The Hartree–Fock weight in cyclic Li₂Cl₂, from energy moments

Li₂Cl₂ is a rhombus with Li on the y axis and Cl on the z axis. It has Li–Cl = 2.19 Å and ∠ClLiCl = 108°. Ĥ is the Coulomb Hamiltonian of 12 electrons (28 more are frozen) in 10 orbitals: 6ag² 2b₃g² 3b₂u² 2b₃u² 5b₁u² 2b₂g² of Hartree–Fock (RHF) in cc-pVDZ, and the span of their 4 most occupied MP2 natural virtuals. Its rounded integrals define a finite-basis problem, not the continuum one. Energies are in mEh, with totals counted from E(RHF) = −934.146 Eh. The Fock levels are 6ag −470 (94% on Cl), 2b₃g −443 (90% on Cl), 3b₂u −440 (94% on Cl), 2b₃u −430 (91% on Cl), 5b₁u −423 (100% on Cl), 2b₂g −415 (100% on Cl), 7ag 613, 3b₃u 638, 3b₃g 739 and 4b₂u 762. Percentages are uncertified weights of orbitals on sets of like atoms and, below, of vectors in excitations i → a of the RHF determinant (only the largest are listed).

ψ is the lowest of 1844 ¹Ag states (in D₂h), with energy E₀. Bound w = |⟨Φ|ψ⟩|², for the RHF determinant Φ, from its Lanczos coefficients a_k (diagonal) and b_k, which encode its energy moments, and a sharp floor under the second level. Bounds are rounded outwards. Widths are taken from the printed bounds; other table entries, intermediate steps and diagnostics use unrounded values.

As exceptions, (V/D)², the share of the variance and the share of the slack come from the printed numbers.

The second ¹Ag level (65% 2b₃u → 3b₃u), rounded down, is β = 758. A verified Cholesky factorization of Ĥ − β plus a rank-one term proves that only ψ lies below it (this step needs the whole matrix, and is not timed below). So w is Φ's whole weight below 758. These are the heaviest excitations in ψ, each with the norm V and mean energy D of its part of ĤΦ, and the first-order weight (V/D)² (all uncertified):
excitation | coupling V | energy D | (V/D)² | weight in ψ
6ag 5b₁u → 3b₃g 4b₂u | 78 | 2204 | 0.0013 | 0.0019
2b₃g 3b₂u → 3b₃g 4b₂u | 81 | 2211 | 0.0013 | 0.0019
6ag 3b₂u → 7ag 4b₂u | 81 | 1869 | 0.0019 | 0.0016
6ag 2b₃g → 7ag 3b₃g | 79 | 1845 | 0.0018 | 0.0015
3b₂u 5b₁u → 7ag 3b₃g | 74 | 1783 | 0.0017 | 0.0015

Their V² make up 38% of the variance, b₁² = 287.12². With a₁ = 0, Cantelli's inequality gives w ≥ 758²/(758² + 287.12²) ≈ 0.874. Next, a₂ = 1932.37, so the Ritz values are 966.185 ∓ √(966.185² + 287.12²) = −41.76 and 1974.13. As E₀ is below the first, averaging (Ĥ − 1974.13)² in Φ gives w ≤ (287.12² + 1974.13²)/2015.89² ≈ 0.9793 (Gauss). For the other side, the pivots of the Lanczos matrix minus β start from d₁ = −758, with d₂ = 1932.37 − 758 + 287.12²/758 = 1283.1. Closing the chain with a* = β + b₂²/d₂ = 758 + 396.94²/1283.1 = 880.8 makes β an eigenvalue, with the levels −45.6, 758 and 2100.8 (Gauss–Radau) and the lowest eigenvector (1, −0.1588, 0.0680). No spectrum with these moments has less weight below β (Chebyshev–Markov–Stieltjes), so w ≥ 1/(1 + 0.1588² + 0.0680²) ≈ 0.9710.

Repeating this for 5 steps (16 ms to find a_k and b_k), the lowest levels also enclose E₀ (Lehmann, Ritz). The last column uses the uncertified w = 0.97792:
k | a_k | b_k | d_k | a* | E₀ ≥ | E₀ ≤ | w ≥ | w ≤ | width/(1 − w)
1 | 0 | 287 | −758 | 649 | −108.8 | 0 | 0.874 | 1 | 5.7
2 | 1932 | 397 | 1283 | 881 | −45.6 | −41.7 | 0.9710 | 0.9793 | 0.38
3 | 3550 | 784 | 2669 | 988 | −42.88 | −42.68 | 0.97759 | 0.97812 | 0.024
4 | 2933 | 1660 | 1944 | 2175 | −42.792 | −42.745 | 0.97784 | 0.97801 | 0.0077
5 | 3983 | 1413 | 1808 | 1863 | −42.7741 | −42.7641 | 0.977912 | 0.977954 | 0.0019

At k = 3, 62% of the slack is in the lower bound, whose spectrum puts 0.0011 at 758. The true second level has 0.00010, and the heaviest excited levels have 0.0018 at 1739 (17% 6ag² → 7ag²), 0.0020 at 1875 (23% 2b₃g 3b₂u → 3b₃g 4b₂u) and 0.014 at 1946 (18% 6ag 2b₃u → 7ag 3b₃u), uncertified. Lowering β to 358 or 117 would leave w ≥ 0.9765 or 0.9707. Knowing E₀ = −42.77 would give Eckart's w ≥ 758/800.77 ≈ 0.946, and Gordon's w ≤ 1/(1 + (42.77/287.12)²) ≈ 0.979, and then [0.97707, 0.97799] at k = 2, [0.977884, 0.977942] at k = 3 and [0.977916, 0.977931] at k = 4.

Varying Li–Cl, with new orbitals each time:
Li–Cl | b₁ | a₂ | b₂ | β | w ≥ (Cantelli) | w at k = 2 | w later | heaviest excitation
2.19 Å | 287 | 1932 | 397 | 758 | 0.874 | [0.9710, 0.9793] | [0.97759, 0.97812] at k = 3 | 0.19% 6ag 5b₁u → 3b₃g 4b₂u
2.60 Å | 268 | 1829 | 418 | 673 | 0.863 | [0.969, 0.980] | [0.9771, 0.9784] at k = 3 | 0.23% 3b₂u 2b₃g → 4b₂u 3b₃g
3.00 Å | 252 | 1784 | 444 | 597 | 0.848 | [0.967, 0.982] | [0.9773, 0.9794] at k = 3 | 0.25% 3b₂u 2b₃g → 4b₂u 3b₃g